Certifying the spin gap of a 12-site piece of the triangular lattice in the Hubbard model

The sites, with one orbital each, lie on a triangular grid:

         1       2   3
   4   5   6   7       8
 9  10          11  12

The 15 nearest-neighbour bonds are 2–3, 4–5–6–7, 9–10, 11–12, 1–5, 1–6, 2–7, 3–8, 4–9, 4–10, 5–10, 7–11 and 8–12. The Hamiltonian is H = −t Σ hᵢⱼ + U Σ nᵢ↑nᵢ↓, where hᵢⱼ = Σσ (c†ᵢσ cⱼσ + h.c.) hops along a bond. Here t = −1 and U = 2, so energies are in units of |t|.

For 11 electrons in this finite lattice model, E(S) is the lowest energy with total spin S. Which spin lies lowest, and by how much?

Bounds are rounded outwards (lower ones down, upper ones up). Gaps and ratios come from the rounded numbers.

The one-electron levels are −2.177, −1.826, −1.400, −1 (twice), −0.694, −0.451, 0.940, 1, 1.598, 2.118 and 2.891, so 11 free electrons leave an open shell, with one in the orbital at −0.694. Site by site, the frontier orbital is (0.64, 0.25, 0.11, −0.12, −0.14, −0.30, −0.29, −0.33, 0.34, −0.12, 0.25, 0.11) at −0.694. The table has the first four of the six possible spins.

S | multiplets | free electrons | E(S) ≤ (Lanczos vector)
1/2 | 339,768 | −15.50 | −11.1150
3/2 | 283,140 | −14.95 | −11.0946
5/2 | 94,380 | −13.01 | −9.6944
7/2 | 13,728 | −10.61 | −8.0387

The trial states suggest Δ = E(3/2) − E(1/2) ≈ 0.0204, but a positive lower bound on Δ needs a lower bound on E(3/2) above −11.1150. We minimize ⟨H⟩ over moments for which ⟨A†B⟩ is a positive semidefinite matrix, and verify the dual solution in interval arithmetic. The sector enters as ⟨A†Z⟩ = 0 for Z = Σnᵢ − 11 and the total Sᶻ − S and S⁺, which annihilate a multiplet's top state. Moments are averaged over the four permutations of the sites that preserve H. Rung 0 draws A and B from 1, cᵢσ, nᵢ, nᵢ↑nᵢ↓, cᵢ↑cᵢ↓ and the spins Sᵢ, and each later rung adds a family, all together with adjoints, spin-rotated images and i ↔ j.

rung | added | moments | seconds | E(1/2) ≥ | E(3/2) ≥ | Δ ≥ | Δ ≤
0 | – | 538 and 538 | 0.4 | −15.3176 | −14.9429 | −3.8279 | 4.2230
1 | nᵢ↓cᵢ↑ on the 12 sites | 772 and 772 | 0.7 | −12.2400 | −11.6946 | −0.5796 | 1.1454
2 | Sᶻᵢcⱼ↑ + S⁻ᵢcⱼ↓ on the 15 bonds | 1759 and 1759 | 7.2 | −11.5610 | −11.3293 | −0.2143 | 0.4664
3 | Sᶻᵢcₖ↑ + S⁻ᵢcₖ↓ on the 15 pairs i, k two bonds apart | 3437 and 3437 | 29 | −11.4462 | −11.2758 | −0.1608 | 0.3516

No rung proves Δ > 0: the last leaves 0.1812 between the bounds on E(3/2), which is 8.9 times the expected gap. The differences of each rung's two lower bounds, 0.5454, 0.2317 and 0.1704 from rung 1 on, are only estimates. At rung 2, a rotation-invariant mixture with only ⟨S²⟩ ≥ 15/4 has 884 moments and gives E(3/2) ≥ −11.5719, a loss of 0.2426. Keeping Sᶻ = 3/2 but dropping the condition on S⁺ gives −11.3293, with no loss at these digits.

Some uncertified moments at rung 3, beside the symmetry-averaged trial states', are:

moment | S = 1/2, optimum | S = 1/2, trial | S = 3/2, optimum | S = 3/2, trial
⟨Sᶻ₁⟩ | 0.085 | 0.198 | 0.242 | 0.256
⟨Sᶻ₂⟩ | 0.022 | 0.056 | 0.081 | 0.074
⟨Sᶻ₃⟩ | −0.001 | −0.018 | 0.004 | −0.024
⟨Sᶻ₄⟩ | 0.106 | −0.083 | 0.250 | 0.270
⟨Sᶻ₅⟩ | 0.018 | 0.050 | 0.077 | 0.075
⟨Sᶻ₆⟩ | 0.041 | 0.094 | 0.131 | 0.140
⟨Sᶻ₇⟩ | 0.009 | 0.024 | 0.028 | 0.021
⟨Sᶻ₈⟩ | 0.027 | 0.080 | 0.094 | 0.099
⟨h₁₅⟩ | −1.003 | −0.776 | −0.891 | −0.896
⟨h₁₆⟩ | −0.889 | −0.881 | −0.839 | −0.821
⟨h₂₃⟩ | −1.315 | −1.345 | −1.288 | −1.342
⟨h₂₇⟩ | −0.958 | −0.999 | −1.000 | −1.005
⟨h₃₈⟩ | −1.146 | −1.175 | −1.165 | −1.178
⟨h₄₅⟩ | −0.797 | −0.850 | −0.813 | −0.828
⟨h₄₉⟩ | −0.840 | −0.858 | −0.848 | −0.846
⟨h₄,₁₀⟩ | −0.640 | −0.307 | −0.406 | −0.338
electrons per orbital at −1.826 | 1.937 | 1.941 | 1.947 | 1.957
electrons per orbital at −1.400 | 1.918 | 1.934 | 1.908 | 1.936
electrons per orbital at −1.000 | 1.555 | 1.464 | 1.450 | 1.464
electrons per orbital at −0.694 | 1.179 | 1.027 | 1.047 | 1.008
electrons per orbital at −0.451 | 0.683 | 0.979 | 0.987 | 0.998

For other values of U the first rungs give these lower bounds on Δ.

U | E(1/2) ≤ | E(3/2) ≤ | difference | rung 1 | rung 2
−8 | −46.234 | −40.873 | 5.361 | 3.287 | 3.799
−2 | −21.480 | −20.321 | 1.159 | 0.685 | 0.823
1 | −13.095 | −12.864 | 0.231 | 0.048 | 0.156
4 | −8.607 | −8.492 | 0.115 | −1.363 | −0.510
8 | −6.126 | −5.984 | 0.142 | −2.039 | −0.802
16 | −4.506 | −4.429 | 0.077 | −2.288 | −0.847